Error bounds on the electron repulsion of 2-aminopyrimidine

2-Aminopyrimidine, C₄H₅N₃, is the planar ring N–C(NH₂)–N–CH–CH–CH, numbered 1 to 6 in that order, with N7 on C2. The ring atoms lie on a circle in the yz plane, with z pointing from its centre to C2 and numbers increasing from +z towards +y, and outside bonds are radial (120° angles within substituents). Its bonds, and their symmetric copies, are N1–C2 = 1.34, N3–C4 = 1.33, C4–C5 = 1.40, C2–N7 = 1.35, N–H = 1.01 and C–H = 1.09 Å. Ĥ is the Coulomb Hamiltonian of 8 π electrons (42 more are frozen) in 7 orbitals: π₁² π₂² π₃² π₄² of Hartree–Fock (RHF) in cc-pVDZ, and the 3 virtual π combinations closest to the STO-3G space. Its rounded integrals define a finite-basis problem, not the continuum one. Energies are in mEh, with totals counted from E(RHF) = −317.762 Eh. The Fock levels are π₁ −587 (29% on C2), π₂ −462 (51% on N7), π₃ −410 (32% each on N1 and N3), π₄ −316 (36% on C5), π₅ 207 (32% each on C4 and C6), π₆ 244 (39% on C2) and π₇ 449 (19% on C2). Percentages are uncertified weights of orbitals on atoms and, below, of vectors in excitations i → a of the RHF determinant (only the largest are listed).

ψ is the lowest of 260 ¹A₁ states (in C₂v), and A is the electron repulsion, Σ1/r_ij over pairs of the 8 active electrons (in Eh). Operators are projected on these states. Atomic orbitals are the valence STO-3G functions, projected on the active orbitals and Löwdin-orthogonalized. Enclose ⟨A⟩ in ψ from the means E, a and standard deviations σ, Δ of Ĥ, A in trial states φ: the normalized Møller–Plesset wavefunctions through a given order. A sharp floor under the second level may be used. Bounds are rounded outwards. Widths are taken from the printed bounds; other table entries, intermediate steps and diagnostics use unrounded values.

As an exception, ratios quoted in the text come from the printed numbers. Bounds on sin θ are rounded up, and the worst-case cos θ down.

On the ¹A₁ states, verified factorizations give A₋ = 6.85 ≤ A ≤ A₊ = 9.52. The determinant's Δ² = 0.343² is 22% π₃ → π₅, 11% π₁ → π₆ and 9.1% π₄ → π₆, and its σ² = 235² is 13% π₃ π₄ → π₅ π₆, 13% π₃² → π₅² and 10% π₁ π₃ → π₅ π₇. The second ¹A₁ level (77% π₄ → π₆), rounded down, is β = 276. A verified Cholesky factorization of Ĥ − β plus a rank-one term proves that only ψ lies below it (this step needs the whole matrix, and is not timed below).

Write ψ = φ cos θ + χ sin θ, with χ ⊥ φ. Any admixture of levels above β adds to the spread of φ's energy, so (Temple, Eckart) tan θ ≤ σ/(β − E), which for order 1 is 98.62/(276 + 51.4): at worst, sin θ = 0.289 and cos θ = 0.9573. If B ⪰ 0 has mean b in φ, Cauchy–Schwarz gives ⟨B⟩ ≥ ⟨ψ|B|φ⟩²/b ≥ (b cos θ − Δ sin θ)²/b for a positive bracket (Weinhold). Here a = 7.210 and Δ = 0.2969. For B = A − 6.85 the bracket is 0.360×0.9573 − 0.2969×0.289 = 0.259, so ⟨A⟩ ≥ 6.85 + 0.259²/0.360 ≈ 7.03. For B = 9.52 − A the bracket is 2.310×0.9573 − 0.2969×0.289 = 2.126, so ⟨A⟩ ≤ 9.52 − 2.126²/2.310 ≈ 7.57.

The same steps for each trial state, with the milliseconds taken to find it, give:
φ | dimension | ms | E | σ | a | Δ | sin θ ≤ | lower | upper
RHF | 1 | <0.1 | 0.0 | 235 | 7.280 | 0.343 | 0.648 | 6.87 | 8.54
order 1 | 51 | 0.1 | −51.4 | 98.6 | 7.210 | 0.297 | 0.289 | 7.03 | 7.57
order 2 | 222 | 0.2 | −61.3 | 55.3 | 7.185 | 0.290 | 0.162 | 7.09 | 7.34
order 3 | 260 | 0.3 | −64.5 | 32.5 | 7.173 | 0.287 | 0.0952 | 7.11 | 7.25
order 4 | 260 | 0.4 | −65.5 | 19.1 | 7.166 | 0.286 | 0.0558 | 7.133 | 7.205
order 6 | 260 | 0.5 | −66.0 | 6.23 | 7.160 | 0.285 | 0.0183 | 7.149 | 7.171
order 8 | 260 | 0.6 | −66.0 | 1.82 | 7.1580 | 0.284 | 0.00532 | 7.1549 | 7.1611

The RHF value, 7.27958, is first excluded by order 3, and order 8 proves that correlation in this space lowers ⟨A⟩ by 0.1184 to 0.1247 Eh. The width at order 8 is 5.1% of 0.122, the distance from RHF's 7.280 to the uncertified true 7.158.

Diagonalization (uncertified) gives E₀ = −66.04 and ⟨A⟩ = 7.15755, and locates the slack. For some of the trial states, the table compares the bound on sin θ that an exact E₀ would allow with the true value, and then shows what the error χ is made of and how much it changes ⟨A⟩:
φ | E − E₀ | Eckart's √((E − E₀)/(β − E₀)) | true sin θ | χ | unsigned cosine of χ and (A − a)φ | linear term, sin 2θ ⟨χ, Aφ⟩ | ⟨A⟩ − a
order 1 | 15 | 0.21 | 0.16 | 72% doubles | 0.55 | −0.052 | −0.053
order 2 | 4.7 | 0.12 | 0.093 | 63% doubles | 0.52 | −0.028 | −0.028
order 3 | 1.6 | 0.068 | 0.053 | 59% doubles | 0.49 | −0.015 | −0.015
order 4 | 0.50 | 0.039 | 0.030 | 56% doubles | 0.47 | −0.0081 | −0.0081
order 6 | 0.046 | 0.012 | 0.0085 | 50% doubles | 0.44 | −0.0021 | −0.0021

At order 2, the bound on sin θ is 1.7 times the truth: it allows for an error only 342 above E₀, while the root-mean-square excitation is 598.

With order 8's sin θ ≤ 0.00532, other observables are bounded too:
observable | range | RHF | a | Δ | lower | upper
π population of C4, the number of electrons in its atomic orbital, averaged over its C₂v images | [0, 2] | 0.8458 | 0.8957 | 0.431 | 0.8910 | 0.9004
quadrupole moment Θ_xx, ½Σq(3x² − r²) over all charges q, about the centre of nuclear charge (in ea₀²) | [−20.2, 7] | −6.401 | −6.259 | 3.39 | −6.296 | −6.223